Thermal correlation of the spin-½ XY ferromagnet in a field on the two-sided comb at T = 4

The infinite two-sided comb has sites A, B and C in each cell (x). With a bare letter meaning cell 0, the bonds of type 1 are the translates of A–A(1); those of type 2 are the translates of A–B and A–C. Each site has Pauli matrices X, Y, Z, and H is the sum of −XᵢXⱼ − YᵢYⱼ over bonds of type 1, −(1/2) XᵢXⱼ − (1/2) YᵢYⱼ over bonds of type 2 and −Zᵢ over sites. Bound ⟨X₁X₂⟩, where spin 1 is on A and spin 2 is on A(1), in any equilibrium state at temperature T = 4 that has all of H's symmetries.

Bounds are rounded outwards (lower ones down, upper ones up), unless marked "about". Gaps come from the printed numbers.

In equilibrium no local operator a can lower the free energy, which gives the energy–entropy balance ⟨a†[H,a]⟩/T ≥ ⟨a†a⟩ ln(⟨a†a⟩/⟨aa†⟩). The right side is convex, and so at least its tangent (1 + t)⟨a†a⟩ − c⟨aa†⟩ whenever c ≥ eᵗ.

Number the nearby sites 3 = A(−1), 4 = B, 5 = C, 6 = A(2), 7 = B(1), 8 = C(1). Then [H, X₁] = 2iZ₁Y₂ + 2iZ₁Y₃ + iZ₁Y₄ + iZ₁Y₅ − 2iY₁ and [H, Z₁] = 2iY₁X₂ + 2iY₁X₃ − 2iX₁Y₂ − 2iX₁Y₃ + iY₁X₄ − iX₁Y₄ + iY₁X₅ − iX₁Y₅, and so on. Symmetry, with complex conjugation, reduces the averages needed below to m₁ = ⟨X₁X₂⟩, m₂ = ⟨Z₁Z₂⟩, m₃ = ⟨X₁X₄⟩, m₄ = ⟨X₂X₃⟩, m₅ = ⟨X₂X₄⟩ and m₆ = ⟨Z₁⟩. Each inequality is scaled to whole numbers.

For a lower bound:
a = X₁X₂ + Y₁Y₂ − Z₁Z₂ has ⟨a†a⟩ = 3 + 4m₁ − 2m₂, ⟨aa†⟩ = 3 + 4m₁ − 2m₂ and ⟨a†[H,a]⟩ = 16m₁ + 16m₃ + 16m₄ + 16m₅, and with t = 0, c = 1 gives m₁ + m₃ + m₄ + m₅ ≥ 0.
a = Z₂ − iX₁Y₂ + iY₁X₂ − Z₁ has ⟨a†a⟩ = 4 − 8m₁ − 4m₂, ⟨aa†⟩ = 4 + 8m₁ − 4m₂ and ⟨a†[H,a]⟩ = −16 + 48m₁ + 16m₂ + 16m₃ − 16m₄ − 16m₅, and with t = 1/2, c = 5/3 gives −5 + 56m₁ + 5m₂ + 6m₃ − 6m₄ − 6m₅ ≥ 0.
a = X₂ + X₁ − iY₁Z₂ − iZ₁Y₂ has ⟨a†a⟩ = 4 + 4m₂, ⟨aa†⟩ = 4 + 8m₁ − 4m₂ and ⟨a†[H,a]⟩ = −8 + 16m₁ − 8m₂ + 16m₃ + 16m₆, and with t = 1/2, c = 5/3 gives −1 + 13m₁ − 11m₂ + 3m₃ + 3m₆ ≥ 0.
Added with weights 12, 2, 1, these make −11 + 137m₁ − m₂ + 27m₃ + 3m₆ ≥ 0. As no m exceeds 1 in size, m₁ ≥ −20/137, about −0.146.

For an upper bound:
a = X₂ + X₁ + iY₁Z₂ + iZ₁Y₂ has ⟨a†a⟩ = 4 + 8m₁ − 4m₂, ⟨aa†⟩ = 4 + 4m₂ and ⟨a†[H,a]⟩ = 8 + 32m₁ − 8m₂ + 16m₃ + 16m₄ + 16m₅, and with t = 3/2, c = 9/2 gives 5 − 6m₁ + 13m₂ + 2m₃ + 2m₄ + 2m₅ ≥ 0.
a = Z₂ + iX₁Y₂ − iY₁X₂ − Z₁ has ⟨a†a⟩ = 4 + 8m₁ − 4m₂, ⟨aa†⟩ = 4 − 8m₁ − 4m₂ and ⟨a†[H,a]⟩ = 16 + 48m₁ − 16m₂ + 16m₃ + 16m₄ + 16m₅, and with t = 2, c = 15/2 gives 11 − 36m₁ − 11m₂ + 2m₃ + 2m₄ + 2m₅ ≥ 0.
Added with weights 4, 5, these make 75 − 204m₁ − 3m₂ + 18m₃ + 18m₄ + 18m₅ ≥ 0. As no m exceeds 1 in size, m₁ ≤ 11/17, about 0.647.

Imposing this for every a on k connected sites, at 12 equally spaced t up to ±1.375, with stationarity and positive density matrices on k + 1 sites, is a semidefinite program. Gaps are relative to a 14-site cluster's uncertified 0.22.
k | shapes of k sites | unknown averages | m₁ ≥ | m₁ ≤ | gap | time
1 | 2 | 6 | −0.410 | 1.000 | 641% | 0.3 s
2 | 2 | 22 | 0.095 | 0.401 | 139% | 0.3 s
3 | 3 | 110 | 0.140 | 0.322 | 83% | 3 s

At k = 3, the range is [−0.708, 0.708] without the balance inequalities, [0.131, 0.600] with only the negative t, [0.116, 0.323] with only the positive t, and [0.135, 0.338] with four t up to ±1.125. Leaving out stationarity gives [0.139, 0.323]. At other temperatures, with the t spaced to suit, it is [0.056, 0.068] at T = 16, [0.098, 0.146] at T = 8, [0.146, 0.579] at T = 2 and [0.122, 0.690] at T = 1.